11 repelling beads joined by 10 springs into a tree

Classical beads a to k move in three dimensions. Each of the springs ab, bc, cd, ck, de, dg, di, dj, ef, gh has the energy r²/2, and each of the 55 pairs of beads adds 1/r², r being their distance. Springs can cross. Enclose the lowest energy E₀.

Bounds are rounded outwards (lower ones down, upper ones up), the best c down, and energies in other dimensions up. Unless stated otherwise, gaps come from the printed bounds.

For any w > 0, 1/r² ≥ m(w) − wr²/2 with m = √(2w), and equality at w = 2/r⁴. Giving each pair a weight w leaves Σ m(w) plus a quadratic form in the positions, with the matrix Ω = L − L(w), where L is the springs' graph Laplacian and L(w) that of the weights. So Ω ⪰ 0 proves E₀ ≥ Σ m(w).

Equal weights. The degrees are 1, 2, 3, 5, 2, 1, 2, 1, 1, 1, 1, and det(λ − L) = λ(λ − 1)(λ² − 3λ + 1)(λ⁷ − 16λ⁶ + 96λ⁵ − 277λ⁴ + 407λ³ − 296λ² + 98λ − 11). Its lowest nonzero root, 0.2221, must cover the eigenvalue 11w of L(w), so w = 0.02019 (rounded down) and E₀ ≥ 11.05.

Paths. There are 10, 16, 18, 9, 2 pairs at graph distances D = 1, 2, 3, 4, 5. Try w = c/D⁴. By Cauchy–Schwarz a pair's r² is at most D times the sum of r² along a shortest path, so it loads each spring there by c/D³, shared equally among such paths. The loads, divided by c, are
cd: 1 + 6/8 + 11/27 + 8/64 + 2/125 = 2.2984
de dg: 1 + 5/8 + 7/27 + 4/64 + 1/125 = 1.9548
bc: 1 + 3/8 + 6/27 + 6/64 + 2/125 = 1.707
di dj: 1 + 4/8 + 4/27 + 1/64 = 1.6638
ck: 1 + 2/8 + 5/27 + 2/64 = 1.4664
ef gh: 1 + 1/8 + 4/27 + 3/64 + 1/125 = 1.328
ab: 1 + 1/8 + 2/27 + 4/64 + 2/125 = 1.2776
Loads up to 1 keep Ω ⪰ 0, so c ≈ 0.4351. The unrounded c gives m ≈ 0.9328, 0.2332, 0.1036, 0.0583, 0.0373 and E₀ ≥ 15.52. Testing Ω directly allows c = 0.5808, for 17.93.

Free weights. E is convex in the Gram matrix of the beads, so its minimum in 10 dimensions is easy to find, and its unrounded distances give the best w, here rounded down.
pairs | D | r | w | m | r in 3D
ab | 1 | 1.266 | 0.778 | 1.2474 | 1.27
bc | 1 | 1.414 | 0.5 | 1.0000 | 1.42
cd | 1 | 1.639 | 0.277 | 0.7443 | 1.66
ck | 1 | 1.331 | 0.638 | 1.1296 | 1.33
de dg | 1 | 1.507 | 0.387 | 0.8798 | 1.52
di dj | 1 | 1.399 | 0.522 | 1.0218 | 1.39
ef gh | 1 | 1.281 | 0.742 | 1.2182 | 1.28
ac | 2 | 2.678 | 0.0388 | 0.2786 | 2.68
bd | 2 | 2.850 | 0.0303 | 0.2462 | 2.89
bk | 2 | 2.095 | 0.103 | 0.4539 | 2.06
ce cg | 2 | 2.622 | 0.0423 | 0.2909 | 2.82–2.83
ci cj | 2 | 2.405 | 0.0597 | 0.3455 | 2.20
df dh | 2 | 2.788 | 0.0331 | 0.2573 | 2.80–2.81
dk | 2 | 2.609 | 0.0431 | 0.2936 | 2.64
eg | 2 | 2.385 | 0.0618 | 0.3516 | 2.50
ei ej gi gj | 2 | 2.235 | 0.0801 | 0.4002 | 2.04–2.05
ij | 2 | 2.148 | 0.0939 | 0.4334 | 2.79
ad | 3 | 4.068 | 0.0073 | 0.1208 | 4.11
ak | 3 | 3.146 | 0.0204 | 0.2020 | 3.09
be bg | 3 | 3.702 | 0.0106 | 0.1456 | 3.63–4.20
bi bj | 3 | 3.430 | 0.0144 | 0.1697 | 3.24
cf ch | 3 | 3.762 | 0.00998 | 0.1413 | 3.99–4.01
eh fg | 3 | 3.487 | 0.0135 | 0.1643 | 3.61–3.62
ek gk | 3 | 3.418 | 0.0146 | 0.1709 | 3.26–4.04
fi fj hi hj | 3 | 3.325 | 0.0163 | 0.1806 | 3.11–3.12
ik jk | 3 | 3.251 | 0.0179 | 0.1892 | 3.02
ae ag | 4 | 4.842 | 0.00363 | 0.0852 | 4.65–5.47
ai aj | 4 | 4.551 | 0.00466 | 0.0965 | 4.37
bf bh | 4 | 4.720 | 0.00403 | 0.0898 | 4.58–5.40
fh | 4 | 4.409 | 0.00529 | 0.1029 | 4.57
fk hk | 4 | 4.428 | 0.0052 | 0.1020 | 4.18–5.27
af ah | 5 | 5.764 | 0.00181 | 0.0602 | 5.44–6.67
Ω has the diagonal 0.135, 0.531, 1.322, 2.758, 0.564, 0.152, 0.564, 0.152, 0.095, 0.095, 0.12, and exact elimination finds only the positive pivots 0.135, 0.166, 0.167, 0.486, 0.327, 0.002, 0.06, 0.0004, 0.0005, 0.0003. So E₀ ≥ 19.78. Weights of 14 digits (0.01 s) give 19.79, and with the best of 150 descents in 3D,
19.79 ≤ E₀ ≤ 19.95.

Relative to the upper bound, the gap is 45% with equal weights, 22% with paths, 10% with the best c and 0.80% with free weights. The relaxed optimum spans 5 dimensions (numerically), with Σx² = 31.2, 12.6, 4.30, 3.66, 2.31 along its principal axes. The trial has Σx² = 35.8, 16.6, 3.88. Of the gap, from unrounded values, 0.1% is the quadratic form Ω, and the tangents lose 99.9%, led by the rows of ij (39.1%), ei (16.2%) and ci (7.3%). The best energies found in 1D (33.63) and in 2D (20.52) obey the same bound.